Moment bounds for a square of two-orbital ions with eight electrons

The cluster has eight orbitals and eight electrons, with model parameters in eV:
- ions A, B, C and D: orbitals a and b at ε = 0, with a raised by 1; U = 2, J = 0.3
Each atom has Σ εᵢnᵢ + U Σ nᵢ↑nᵢ↓, plus Kanamori's (U − 5J/2)nᵢnⱼ − 2J Sᵢ·Sⱼ + J(c†ᵢ↑c†ᵢ↓cⱼ↓cⱼ↑ + h.c.) for each pair of its orbitals. The hopping −t Σσ (c†ᵢσ cⱼσ + h.c.) has t = 0.6 for A(a)–B(a), B(a)–C(a), C(a)–D(a) and A(a)–D(a); t = 0.3 for A(b)–B(b), B(b)–C(b), C(b)–D(b) and A(b)–D(b).

E(S) is this finite model's lowest energy with total spin S, measured from 7.82 eV, the rounded minimum without hopping. Do high-degree operators on single atoms or bilinears between atoms give the better lower bound?

Bounds are rounded outwards (lower ones down, upper ones up, after a tiny safety margin that can shift even round values). Gaps and percentages come from the printed numbers.

Writing n(s) for n electrons with spin s, the interacting atoms have these lowest energies at and near their fillings:
- A, B, C and D: 1(1/2) at 0; 2(0) at 1.956; 2(1) at 2.1; 3(1/2) at 5.5

Without hopping, a lowest state has 2(0) on A, 2(0) on B, 2(0) on C and 2(0) on D, at 1.956 + 1.956 + 1.956 + 1.956. With it, numerical eigenvectors give E(0) ≤ −1.5160, E(1) ≤ −1.1936, E(2) ≤ −0.9174, E(3) ≤ −0.5047 and E(4) ≤ 0.5801. For certified lower bounds we minimize ⟨H⟩ over symmetric moments that make ⟨X†Y⟩ positive semidefinite for X and Y in one list for the whole cluster, in a state annihilated by Σnᵢ − 8 and by the total Sᶻ − S and S⁺. The list always has 1, c, c† and the bilinears within each atom.

One route adds the bilinears between atoms, which gives the D, Q and G conditions. The other makes each interacting atom's density matrix positive, and adds the spin-½ parts of its cubic operators c†cc and quintic ones c†c†ccc, with adjoints, in which just one orbital, a hopping one, appears an odd number of times. For example, with A's orbitals numbered in order, the commutator of c₁↑ with that atom's energy is c₁↑ + 2n₁↓c₁↑ + 1.1n₂↑c₁↑ + 1.4n₂↓c₁↑ − 0.3S⁻₂c₁↓ + 0.3c†₁↓c₂↓c₂↑. Spin dressing adds Sᶻc↑ + S⁻c↓, with an ion's spin and another atom's hopping electron.

constraints | moments for each S | seconds | E(0) ≥ | E(1) ≥ | E(2) ≥ | gap/|E(0)|
atomic density matrices | 44, 85, 85 | 0.6 | −3.323 | −3.172 | −3.021 | 119%
those + cubic | 100, 197, 197 | 0.4 | −1.910 | −1.771 | −1.403 | 26%
those + cubic + quintic | 220, 437, 437 | 0.6 | −1.818 | −1.688 | −1.348 | 20%
DQG | 114, 260, 260 | 0.8 | −1.798 | −1.527 | −1.092 | 19%
DQG + atomic density matrices | 117, 265, 265 | 0.9 | −1.798 | −1.527 | −1.092 | 19%
both routes | 277, 585, 585 | 1.2 | −1.666 | −1.468 | −1.081 | 9.9%
both + spin dressing | 365, 773, 773 | 2.7 | −1.628 | −1.428 | −1.067 | 7.4%

For the singlet, which hopping takes down to −1.52 eV, the two routes do about equally well. The trial states put the triplet 322.4 meV above the singlet, and the table proves at least 88 meV. These are some uncertified optimal moments for S = 0, each rounded on its own, where a hop is Σσ (c†c + h.c.).

mean of | first row | with cubic | DQG | last row | trial state, symmetrized
electrons in A(a) | 0.500 | 0.674 | 0.587 | 0.560 | 0.512
electrons in A(b) | 1.500 | 1.326 | 1.413 | 1.440 | 1.488
spin squared on A | 0.939 | 1.115 | 0.987 | 0.870 | 0.788
hop A(a)–B(a) | 1.000 | 0.912 | 0.846 | 0.862 | 0.854
hop A(b)–B(b) | 1.000 | 0.866 | 0.810 | 0.804 | 0.808
spin product of A and B | −0.500 | −0.456 | −0.351 | −0.314 | −0.232

Scaling every hopping changes the comparison as follows, leaving out rows with a trial energy above −0.005 eV.

S | factor | E(S) ≤ | with cubic | gap | DQG | gap
0 | 0.5 | −0.2097 | −0.424 | 102% | −0.414 | 97%
0 | 2 | −4.7922 | −5.313 | 11% | −5.013 | 4.6%
0 | 4 | −11.7814 | −12.413 | 5.4% | −11.916 | 1.1%
1 | 0.5 | −0.1342 | −0.376 | 180% | −0.296 | 121%
1 | 2 | −4.3503 | −5.009 | 15% | −4.578 | 5.2%
1 | 4 | −11.2848 | −12.003 | 6.4% | −11.427 | 1.3%
2 | 0.5 | −0.0607 | −0.226 | 272% | −0.0844 | 39%
2 | 2 | −3.7997 | −4.253 | 12% | −3.8734 | 1.9%
2 | 4 | −10.6943 | −10.875 | 1.7% | −10.7128 | 0.17%